A sum of squares for two coupled anharmonic coordinates

(a) A particle in two dimensions has H = −∇² + V with V = x⁴/2 − x²y + 2x² + 9y² (ħ²/2m = 1). E₀ is its lowest energy. Enclose E₀ between a sum of squares and a Gaussian.
(b) As in (a), with V = x⁴/2 − 2x²y + 2x² + 9y².
(c) As in (a), with V = x⁴/2 − 4x²y + 2x² + 9y².

Bounds are rounded outwards (lower ones down, upper ones up). Gaps and percentages come from the rounded numbers as printed.

(a) For any real vector field W, H = ΣAᵢ†Aᵢ + U with Aᵢ = ∂ᵢ + Wᵢ and U = V + div W − |W|². So E₀ ≥ min U.

W = (3x/2, 3y/2) has div W = 3 and |W|² = 9x²/4 + 9y²/4, so
  U = x⁴/2 − x²y − x²/4 + 27y²/4 + 3
    = (1/2)(x² − y − 1/4)² + (25/4)(y − 1/50)² + 2373/800
and E₀ ≥ 2373/800 > 2.966.

W = (29x/20, 29y/10) has div W = 87/20 and |W|² = 841x²/400 + 841y²/100, so
  U = x⁴/2 − x²y − 41x²/400 + 59y²/100 + 87/20
    = (1/2)(x² − y − 9/80)² + x²/100 + (9/100)(y − 5/8)² + 55149/12800
and E₀ ≥ 55149/12800 > 4.308.

W = (3x/2, 3y − x²/6) has div W = 9/2 and |W|² = x⁴/36 − x²y + 9x²/4 + 9y², so
  U = 17x⁴/36 − x²/4 + 9/2
    = (17/36)(x² − 9/34)² + 1215/272
and E₀ ≥ 1215/272 > 4.466.

Upper bound. Let ψ² be Gaussian with variances (α, β) and mean (0, y₀), so that its kinetic energy is 1/(4α) + 1/(4β). Here ⟨V⟩ = 3α²/2 − y₀α + 2α + 9y₀² + 9β. With α = 1/3, β = 1/6 and y₀ = 0, E₀ ≤ (3/4 + 3/2) + (1/6 + 2/3 + 3/2) = 55/12 < 4.584.

So 4.466 ≤ E₀ ≤ 4.584, a gap of 2.6% of the zero-point energy. Numerically (uncertified) E₀ ≈ 4.5606. On the same scale the lower bounds 2.966, 4.308 and 4.466 miss it by 35%, 5.5% and 2.1%, and the upper by 0.51%.

(b) W = (3x/2, 3y/2) has div W = 3 and |W|² = 9x²/4 + 9y²/4, so
  U = x⁴/2 − 2x²y − x²/4 + 27y²/4 + 3
    = (1/2)(x² − 2y − 1/4)² + (19/4)(y − 1/19)² + 1797/608
and E₀ ≥ 1797/608 > 2.955.

W = (7x/5, 66y/25) has div W = 101/25 and |W|² = 49x²/25 + 4356y²/625, so
  U = x⁴/2 − 2x²y + x²/25 + 1269y²/625 + 101/25
    = (1/2)(x² − 2y)² + x²/25 + 19y²/625 + 101/25
and E₀ ≥ 101/25 = 4.04.

W = (3x/2, 3y − x²/3) has div W = 9/2 and |W|² = x⁴/9 − 2x²y + 9x²/4 + 9y², so
  U = 7x⁴/18 − x²/4 + 9/2
    = (7/18)(x² − 9/28)² + 999/224
and E₀ ≥ 999/224 > 4.459.

Upper bound. Here ⟨V⟩ = 3α²/2 − 2y₀α + 2α + 9y₀² + 9β. With α = 1/3, β = 1/6 and y₀ = 0, E₀ ≤ (3/4 + 3/2) + (1/6 + 2/3 + 3/2) = 55/12 < 4.584.

So 4.459 ≤ E₀ ≤ 4.584, a gap of 2.7% of the zero-point energy. Numerically (uncertified) E₀ ≈ 4.5466. On the same scale the lower bounds 2.955, 4.040 and 4.459 miss it by 35%, 11% and 1.9%, and the upper by 0.82%.

(c) W = (4x/3, y) has div W = 7/3 and |W|² = 16x²/9 + y², so
  U = x⁴/2 − 4x²y + 2x²/9 + 8y² + 7/3
    = (1/2)(x² − 4y)² + 2x²/9 + 7/3
and E₀ ≥ 7/3 > 2.33.

Upper bound. Here ⟨V⟩ = 3α²/2 − 4y₀α + 2α + 9y₀² + 9β. With α = 1/3, β = 1/6 and y₀ = 1/15, E₀ ≤ (3/4 + 3/2) + (1/6 − 4/45 + 2/3 + 77/50) = 4081/900 < 4.54.

So 2.33 ≤ E₀ ≤ 4.54, a gap of 49% of the zero-point energy. Numerically (uncertified) E₀ ≈ 4.484. On the same scale the lower bound misses it by 48%, and the upper by 1.2%.